Effective mass along ∇x from the ground state's density, in a body-centred tetragonal lattice with space group I4/mmm

In the infinite continuum, H = −∇² + (∇²√ρ)/√ρ has ground state √ρ, where

ρ = 1 − 0.15 C₁ − 0.3 C₂
C₁ = cos x cos z + cos y cos z
C₂ = cos x cos y

The coordinates are the phases of the reciprocal basis vectors, in which ∇² = ∂x² + ∂y² + 0.75∂z². For small k along ∇x the lowest band is φ|k|². Bound φ = m/m*, which is also a mean-field condensate's superfluid fraction at this density.

Bounds are rounded outwards (lower ones down, upper ones up). Percentages come from the printed numbers.

For periodic u, the state √ρ exp(iκ(x + u)) has energy κ²J, where J = ⟨ρ|∇(x + u)|²⟩ is a mean over the cell. The best u is exact to order κ², so φ = min J. Subdivision and a term-by-term estimate prove 0.4 ≤ ρ ≤ 1.31, so φ ≥ 0.4. By Cauchy–Schwarz, any conserved current also gives a lower bound. A uniform one gives φ ≥ 1/⟨1/ρ⟩ ≥ 0.95, and straight streamlines (Leggett) the mean of each line's harmonic mean, φ ≥ 0.96. At fixed x, ρ averages to 1, so no u(x) improves on φ ≤ 1.

Any u has a residual r = ∇·ρ∇(x + u), and correcting it would lower J by exactly ⟨r (−∇·ρ∇)⁻¹ r⟩. Replacing ρ there by its extremes puts the minimum between J − R/0.4 and J − R/1.31, where R = ⟨r (−∇²)⁻¹ r⟩. These eight waves are needed, with −∇²f = tf:

wave | t | mean square
f₁ = sin x cos z | 1.75 | 1/4
f₂ = sin x cos y | 2 | 1/4
f₃ = sin 2x | 4 | 1/2
f₄ = sin x cos y cos 2z | 5 | 1/8
f₅ = sin 2x cos y cos z | 5.75 | 1/8
f₆ = sin x cos 2y cos z | 5.75 | 1/8
f₇ = sin 2x cos 2z | 7 | 1/4
f₈ = sin 2x cos 2y | 8 | 1/4

∇x·∇C₁ = −f₁ and ∇x·∇C₂ = −f₂. So u = 0 has r = 0.15 f₁ + 0.3 f₂ and R = 0.15²×(1/4)/1.75 + 0.3²×(1/4)/2 ≈ 0.014464, giving 0.963 ≤ φ ≤ 0.989. Next vary u in f₁ and f₂.

−∇·(C₁∇f₁) = (1/2) f₂ + (1/2) f₃ + (5/4) f₄ + (7/8) f₇
−∇·(C₂∇f₁) = (11/8) f₅
−∇·(C₁∇f₂) = (1/2) f₁ + (3/2) f₅ + (3/2) f₆
−∇·(C₂∇f₂) = (1/2) f₃ + f₈

With coefficients c₁ and c₂, J = 1 − 0.075 c₁ − 0.15 c₂ + 0.4375 c₁² − 0.0375 c₁c₂ + 0.5 c₂². Near its minimum, u = 0.09 f₁ + 0.15 f₂ has J ≈ 0.985038 and
r = 0.00375 f₁ + 0.00675 f₂ + 0.02925 f₃ + 0.016875 f₄ + 0.070875 f₅ + 0.03375 f₆ + 0.0118125 f₇ + 0.045 f₈.
Then R ≈ 0.000324 (its largest parts being 34% from f₅, 33% from f₃ and 20% from f₈), so 0.98422 ≤ φ ≤ 0.98480. The best u has the symmetry of ∇x·∇ρ, and all such waves up to a cutoff give:

symmetrized waves in u | J ≤ | φ ≥ | φ ≤ | width/(1 − φ) | time
2 with t ≤ 2 | 0.98503 | 0.98420 | 0.98478 | 3.8% | 1 ms
6 with t ≤ 5.75 | 0.98474 | 0.98448 | 0.98466 | 1.2% | 4 ms
15 with t ≤ 11.75 | 0.984630 | 0.984614 | 0.984625 | 0.072% | 1 ms
33 with t ≤ 20 | 0.98462219 | 0.98462165 | 0.98462203 | 0.0025% | 4 ms

So 1.01561814 ≤ m*/m ≤ 1.01561854. Second order in ρ − 1 gives 1 − 0.014464, which is provably too high, by about 5.9% of 1 − φ. Along ∇z, φ lies in [0.9947, 0.9948], so that direction is lighter.

Changing the modulation gives:

ρ | second order | certified φ
1 − 0.075 C₁ − 0.15 C₂ | 0.9964 | [0.9963, 0.9964]
1 + 0.075 C₁ + 0.15 C₂ | 0.9964 | [0.9964, 0.9965]
1 − 0.3 C₂ | 0.9888 | [0.9886, 0.9887]
1 − 0.15 C₁ | 0.9968 | [0.9967, 0.9968]